Cutting planes from counting electrons and coupling spins: the valence electrons of BeS⁻ at 1.89 Å

BeS⁻, with its nuclei 1.89 Å apart along z. We keep 9 electrons in 8 localized ROHF/cc-pVDZ orbitals of the doublet, and freeze the other 12. Filled in the mean field: 1 = σ(Be–S), 2 = sp(S), 3 = πx(Be–S), 4 = πy(Be–S). Half filled: 5 = sp(Be). Empty: 6 = πx*(Be–S), 7 = πy*(Be–S), 8 = σ*(Be–S).

H = Σ h_pq E_pq + ½ Σ (pq|rs)(E_pq E_rs − δ_qr E_ps), where E_pq = a_p†a_q + b_p†b_q, and a and b annihilate up and down electrons. Our bounds are for this finite model, defined by these rounded integrals, with h_pq = h_qp, (pq|rs) = (qp|rs) = (rs|pq) and all others zero. Repulsion integrals under 15 were replaced by their mean field. All energies are in millihartree.
h11 = −3441, h22 = −3278, h33 = −2900, h44 = −2900, h55 = −1743, h66 = −2053, h77 = −2053, h88 = −2307, h12 = −278, h15 = 254, h18 = 396, h25 = −79, h28 = 153, h36 = 337, h47 = 337, h58 = −269
(11|11) = 557, (11|22) = 350, (11|33) = 401, (11|44) = 401, (11|55) = 252, (11|66) = 327, (11|77) = 327, (11|88) = 428, (22|22) = 550, (22|33) = 398, (22|44) = 398, (22|55) = 172, (22|66) = 245, (22|77) = 245, (22|88) = 315, (33|33) = 404, (33|44) = 363, (33|55) = 200, (33|66) = 276, (33|77) = 261, (33|88) = 333, (44|44) = 404, (44|55) = 200, (44|66) = 261, (44|77) = 276, (44|88) = 333, (55|55) = 369, (55|66) = 305, (55|77) = 305, (55|88) = 267, (66|66) = 344, (66|77) = 312, (66|88) = 315, (77|77) = 344, (77|88) = 315, (88|88) = 370
(13|13) = 54, (14|14) = 54, (15|15) = 15, (16|16) = 16, (17|17) = 16, (18|18) = 73, (23|23) = 55, (24|24) = 55, (26|26) = 21, (27|27) = 21, (28|28) = 25, (34|34) = 21, (36|36) = 48, (38|38) = 17, (47|47) = 48, (48|48) = 17, (56|56) = 41, (57|57) = 41, (58|58) = 23, (67|67) = 16, (68|68) = 28, (78|78) = 28
(11|15) = −57, (11|18) = −51, (11|28) = −51, (11|36) = −27, (11|47) = −27, (11|58) = 37, (22|12) = 22, (22|15) = −36, (22|18) = −73, (22|25) = 40, (22|28) = 26, (22|36) = −92, (22|47) = −92, (22|58) = 40, (33|12) = 26, (33|15) = −36, (33|18) = −56, (33|25) = 15, (33|28) = −19, (33|36) = −63, (33|47) = −52, (33|58) = 34, (44|12) = 26, (44|15) = −36, (44|18) = −56, (44|25) = 15, (44|28) = −19, (44|36) = −52, (44|47) = −63, (44|58) = 34, (55|15) = 17, (55|18) = 25, (55|25) = −20, (55|28) = −22, (55|36) = 37, (55|47) = 37, (55|58) = −40, (66|18) = 23, (66|28) = −30, (66|36) = 25, (66|47) = 18, (77|18) = 23, (77|28) = −30, (77|36) = 18, (77|47) = 25, (88|15) = −28, (88|18) = −19, (88|28) = −35, (88|58) = 19
(12|18) = −22, (12|36) = −17, (12|47) = −17, (13|23) = 30, (13|26) = −23, (13|56) = 15, (13|68) = 28, (14|24) = 30, (14|27) = −23, (14|57) = 15, (14|78) = 28, (15|18) = 21, (15|36) = 15, (15|47) = 15, (16|56) = 16, (17|57) = 16, (18|36) = 43, (18|47) = 43, (18|58) = −15, (23|26) = −31, (24|27) = −31, (36|47) = 37, (56|68) = 17, (57|78) = 17

How far can a lower bound on the energy E of the lowest doublet be raised by linear inequalities that can be derived by hand, with no new matrix conditions? The variational 2-RDM (two-electron reduced density matrix) lower bound, or bootstrap, is a semidefinite program. Its unknowns are the one- and two-body moments (expectation values), and it minimizes ⟨H⟩ under conditions that the true state meets. The moments that it finds, the minimizer, need not be those of any state. They can be taken real, and averaged over spin rotations and the changes of orbitals' signs that leave H unchanged. For an open shell, averaging over rotations makes the program smaller but the bound weaker. We start with the sum rules ⟨N⟩ = 9, ⟨E_pq N⟩ = 9⟨E_pq⟩ and ⟨S²⟩ = ¾, and with ⟨O†O⟩ ≥ 0 for every O that removes two electrons (the P condition), adds two (Q) or moves one (G). At each step we try several further conditions, and keep the cheapest that gains at least nine tenths as much as the best.

For orbital 1, say, n1 = E11, m1 = 2 − n1, q1 = n1 − 1, S1 is its spin, and z1, s1 and d1 project on zero, single and double occupation. A configuration lists the number of electrons in each orbital. The upper bound comes from a truncated configuration-interaction (CI) trial state, here CISDT (up to three electrons moved from 22221000), at −14503.127. Its main configurations, with their weights rounded down, are 22221000 94.7%, 22111110 1.2%, 12121101 0.53%, 12211011 0.53%, 22021200 0.46%, 22201020 0.46%. We build several such states with the help of full CI, which is affordable here, and pick one with a small error. Full CI also guides the search, by showing how much is left to gain. Numbers are computed in floating point unless they are called proved. Proved bounds are rounded outwards. Unproved energies and gains can be off by 1 in their last digit, as we round them so that they add up. Working uses the printed numbers, an expectation value given without working uses the unrounded moments, and a 0 may be a small number rounded.

Step 1. P, Q and G give −14512.075, which leaves a gap of 8.948. We show a few of the moments, rounded, in units of 10⁻⁴. We mostly pick ones that differ a lot from the trial state's, or that a test below depends on.
moment | meaning | trial state | minimizer
d7 | πy*(Be–S) doubly occupied | 68 | 164
d8 | σ*(Be–S) doubly occupied | 29 | 87
q5 | excess electrons in sp(Be) | 22 | 319
s5 | sp(Be) singly occupied | 9937 | 9602
S4·S7 | spin correlation of πy(Be–S) and πy*(Be–S) | −176 | −199
S5·S8 | spin correlation of sp(Be) and σ*(Be–S) | −8 | −110
E85 | an electron from sp(Be) to σ*(Be–S) | 79 | 198
Against the trial state, the minimizer changes the terms of H that move no electrons by +22.34. Among the others, it saves most on moving an electron from sp(Be) to σ*(Be–S) (−4.91), then a pair from σ(Be–S) to σ*(Be–S) (−2.95), then an electron from πx(Be–S) to πx*(Be–S) (−2.67).

To find the numbered tests, we scan thousands of simple inequalities at the minimizer, and pick a few that it breaks, favouring short ones with a large estimated gain.

(1) The spin of σ*(Be–S) can't pair fully with σ(Be–S) and sp(Be) at once. They have spin j ≤ 1, and its product with a spin ½ is at least −(j + 1)/2. So S8·(S1 + S5) ≥ −s8.
⟨s8 + S1·S8 + S5·S8⟩ = 101 + (−88) + (−110) = −97, which is impossible. The trial state gives 34. Mixing in 97/131 ≈ 74% of the trial state would repair it, so alone it can close at most that much of the gap.

(2) While σ*(Be–S) holds one electron, the other orbitals have spin 0 or 1, to make ½ in all. Then S8·S = ½(S² + S8² − (S − S8)²) is ¾ or −¼. So S8·S ≥ −¼ s8.
⟨S8·S⟩ = ⟨¾ s8 + S1·S8 + S2·S8 + S3·S8 + S4·S8 + S5·S8 + S6·S8 + S7·S8⟩ = ¾(101) + (−88) + (−7) + 3 + 3 + (−110) + (−12) + (−12) ≈ −147
⟨¼ s8 + S8·S⟩ = ¼(101) + (−147) ≈ −122, which is impossible. The trial state gives 28.9. So alone it can close at most 122/150.9 ≈ 81% of the gap.

(3) An odd number of electrons in πy(Be–S) leaves a net spin. With Y = m4 − 1 and T = S4 + 2 S7, Y + 2Tz is odd, so its square is at least 1, and averaging over rotations gives 3Y² + 4T² ≥ 3.
⟨Y²⟩ = ⟨1 − m4 + 2 z4⟩ = 10000 − 621 + 2(106) = 9591
⟨T²⟩ = ⟨¾ s4 + 3 s7 + 4 S4·S7⟩ = ¾(408) + 3(196) + 4(−199) = 98
⟨3Y² + 4T² − 3⟩ = 3(9591) + 4(98) − 30000 = −835, which is impossible. The trial state gives 65.

A triangle inequality says that the probabilities of an occupation pattern on three spin orbitals and of its opposite have a nonnegative sum.
A condition's cost is its number of Lagrange multipliers: one for an equation or inequality, and r(r + 1)/2 for each spin block with r rows, which makes 6304 for P, Q and G. Its gain is the rise in the bound when we add it and solve again.
condition | cost | gain
(1) alone | 1 | 0.460
(2) alone | 1 | 0.439
(3) alone | 1 | 0.195
(2) for every choice of orbitals | 8 | 0.439
(3) for every choice of orbitals | 56 | 0.659
(1) for every choice of orbitals | 168 | 0.543
all triangle inequalities | 1120 | 1.062
We keep all triangle inequalities, and the gap falls to 7.886.

Step 2.
moment | meaning | trial state | minimizer
d6 | πx*(Be–S) doubly occupied | 68 | 152
s5 | sp(Be) singly occupied | 9937 | 9736
q5n6 | excess electrons in sp(Be) times electrons in πx*(Be–S) | −2 | −149
S5·S7 | spin correlation of sp(Be) and πy*(Be–S) | 17 | 86
E85 | an electron from sp(Be) to σ*(Be–S) | 79 | 180

(4) An odd number of electrons in πx*(Be–S) and πy*(Be–S) leaves a net spin. With Y = 2 q5 + n6 + n7 − 1 and T = S6 − S7, Y + 2Tz is odd, so 3Y² + 4T² ≥ 3.
⟨Y²⟩ = ⟨5 − 4 q5 − n6 − n7 − 4 s5 + 2 d6 + 2 d7 + 4 q5n6 + 4 q5n7 + 2 n6n7⟩ = 50000 − 4(115) − 558 − 558 − 4(9736) + 2(152) + 2(152) + 4(−149) + 4(−149) + 2(315) = 9526
⟨T²⟩ = ⟨¾ s6 + ¾ s7 − 2 S6·S7⟩ = ¾(254) + ¾(254) − 2(53) = 275
⟨3Y² + 4T² − 3⟩ = 3(9526) + 4(275) − 30000 = −322, which is impossible. The trial state gives 1274. So alone it can close at most 322/1596 ≈ 20% of the gap.

(5) The spin of sp(Be) can couple to πy*(Be–S) only while that holds one electron, and S5·S7 is −¾ in a singlet and ¼ in a triplet. So S5·S7 ≤ ¼ s7.
⟨¼ s7 − S5·S7⟩ = ¼(254) − 86 = −22.5, which is impossible. The trial state gives 43. So alone it can close at most 22.5/65.5 ≈ 34% of the gap.

(6) W = 5 S3·S6 − 3 S5·S6 vanishes unless πx*(Be–S) has an unpaired electron. If only orbital 3 has one too, W ≥ −15/4, and if only 5 has, W ≥ −¾. If both have, W is ½ in the quartet and −4 or 3 in the doublets. So W ≥ −4 s6.
⟨4 s6 + 5 S3·S6 − 3 S5·S6⟩ = 4(254) + 5(−190) − 3(86) = −192, which is impossible. The trial state gives 29.4.

condition | cost | gain
(4) alone | 1 | 0.039
(5) alone | 1 | 0.057
(6) alone | 1 | 0.212
(5) for every choice of orbitals | 56 | 0.121
(3) for every choice of orbitals | 56 | 0.000
(4) for every choice of orbitals | 168 | 0.039
(1) for every choice of orbitals | 168 | 0.087
(6) for every choice of orbitals | 336 | 0.435
The last addition has cut the gain of (3) for every choice of orbitals from 0.659 to 0.000. We keep (6) for every choice of orbitals, and the gap falls to 7.451.

Step 3.
moment | meaning | trial state | minimizer
m3 | holes in πx(Be–S) | 354 | 548
s5 | sp(Be) singly occupied | 9937 | 9715
q5n6 | excess electrons in sp(Be) times electrons in πx*(Be–S) | −2 | −169
q5n7 | excess electrons in sp(Be) times electrons in πy*(Be–S) | −2 | −169
E85 | an electron from sp(Be) to σ*(Be–S) | 79 | 193

(7) An odd number of electrons in sp(S), πx*(Be–S) and πy*(Be–S) leaves a net spin. With Y = m2 − 2 q5 − n6 − n7 + 1 and T = S2 − S6 + S7, Y + 2Tz is odd, so 3Y² + 4T² ≥ 3.
⟨Y²⟩ = ⟨5 + 3 m2 − 4 q5 − n6 − n7 + 2 z2 − 4 s5 + 2 d6 + 2 d7 − 4 m2q5 − 2 m2n6 − 2 m2n7 + 4 q5n6 + 4 q5n7 + 2 n6n7⟩ = 50000 + 3(91) − 4(116) − 558 − 558 + 2(22) − 4(9715) + 2(142) + 2(142) − 4(4) − 2(73) − 2(73) + 4(−169) + 4(−169) + 2(325) = 9435
⟨T²⟩ = ⟨¾ s2 + ¾ s6 + ¾ s7 − 2 S2·S6 + 2 S2·S7 − 2 S6·S7⟩ = ¾(47) + ¾(274) + ¾(274) − 2(2) + 2(2) − 2(61) ≈ 324
⟨3Y² + 4T² − 3⟩ = 3(9435) + 4(324) − 30000 = −399, which is impossible. The trial state gives 1373. So alone it can close at most 399/1772 ≈ 23% of the gap.

condition | cost | gain
(7) alone | 1 | 0.048
(5) for every choice of orbitals | 56 | 0.000
(1) for every choice of orbitals | 168 | 0.098
We keep (1) for every choice of orbitals, and the gap falls to 7.353.

Step 4.
moment | meaning | trial state | minimizer
d8 | σ*(Be–S) doubly occupied | 29 | 72
m3 | holes in πx(Be–S) | 354 | 531
s5 | sp(Be) singly occupied | 9937 | 9738
m1n8 | holes in σ(Be–S) times electrons in σ*(Be–S) | 203 | 343
E85 | an electron from sp(Be) to σ*(Be–S) | 79 | 166
Against the trial state, the minimizer changes the terms of H that move no electrons by +18.21. Among the others, it saves most on moving an electron from sp(Be) to σ*(Be–S) (−3.57), then an electron from σ(Be–S) to sp(S) (−2.61), then a pair from σ(Be–S) to σ*(Be–S) (−2.36).

(8) W = 8 S1·S8 + 5 S5·S8 vanishes unless σ*(Be–S) has an unpaired electron. If only orbital 1 has one too, W ≥ −6, and if only 5 has, W ≥ −15/4. If both have, W is 13/4 in the quartet and −27/4 or ¼ in the doublets. So W ≥ −(27/4) s8.
⟨(27/4) s8 + 8 S1·S8 + 5 S5·S8⟩ = (27/4)(119) + 8(−89) + 5(−30) ≈ −59, which is impossible. The trial state gives 140. So alone it can close at most 59/199 ≈ 30% of the gap.

(9) An odd number of electrons in σ(Be–S), sp(S), πy(Be–S) and σ*(Be–S) leaves a net spin. With Y = m1 + m2 + m4 − n8 − 1 and T = S1 + S2 − S4 + S8, Y + 2Tz is odd, so 3Y² + 4T² ≥ 3.
⟨Y²⟩ = ⟨1 − m1 − m2 − m4 + 3 n8 + 2 z1 + 2 z2 + 2 z4 + 2 d8 + 2 m1m2 + 2 m1m4 − 2 m1n8 + 2 m2m4 − 2 m2n8 − 2 m4n8⟩ = 10000 − 300 − 89 − 531 + 3(262) + 2(60) + 2(22) + 2(90) + 2(72) + 2(27) + 2(120) − 2(343) + 2(25) − 2(66) − 2(180) = 9520
⟨T²⟩ = ⟨¾ s1 + ¾ s2 + ¾ s4 + ¾ s8 + 2 S1·S2 − 2 S1·S4 + 2 S1·S8 − 2 S2·S4 + 2 S2·S8 − 2 S4·S8⟩ = ¾(181) + ¾(45) + ¾(352) + ¾(119) + 2(−10) − 2(−3) + 2(−89) − 2(−2) + 2(−7) − 2(5) ≈ 311
⟨3Y² + 4T² − 3⟩ = 3(9520) + 4(311) − 30000 = −196, which is impossible. The trial state gives 221. So alone it can close at most 196/417 ≈ 47% of the gap.

condition | cost | gain
(8) alone | 1 | 0.063
(9) alone | 1 | 0.035
(7) alone | 1 | 0.048
(8) and (9) | 2 | 0.095
(5) for every choice of orbitals | 56 | 0.000
(8) for every choice of orbitals | 336 | 0.063
We keep (8) and (9), and the gap falls to 7.258.

In one more step we solve with 3 conditions, but the one that we would keep narrows the gap by under 1%. We stop without it.

Erdahl's T1 condition is ⟨O†O + OO†⟩ ≥ 0 for any sum O of products of three annihilators. The three-body terms cancel. T2 is like T1, but for products of a creator followed by two annihilators. T2′ extends T2 by letting each of its two squares add its own single annihilators, on any of the same orbitals, to O.
These four additions cost 1626, and close 19% of the gap. Leaving out each addition in turn would lose 0.105, 0.452, 0.000 and 0.095. So (1) for every choice of orbitals could now be dropped. For comparison, P, Q and G would leave 4.950 with all of T1 at a cost of 15792, or 1.276 with all of T2′ at a cost of 164856. On top of all of T2′, our inequalities would add next to nothing.

For the member of the multiplet with Sz = S, which S₊ annihilates, instead of the average over rotations, P, Q and G alone would cost 18200 and leave an energy gap of 4.857.

For the conditions that we kept, the Lagrange multipliers write H as a constant plus terms with nonnegative expectation values (a sum-of-squares certificate, too long to print). Rounding them and the trial state, checking in exact arithmetic and rounding the result outwards proves −14510.385 ≤ E ≤ −14503.126.
Evaluating the certificate in the trial state shows where the remaining gap is, rounded so as to add up: 1.000 in P, 0.845 in Q, 4.847 in G, 0.246 in all triangle inequalities, 0.114 in (6) for every choice of orbitals and 0.206 in (8) and (9). The other condition has under 0.001. Full CI gives −14503.658, so 0.531 of the gap is the trial state's own error.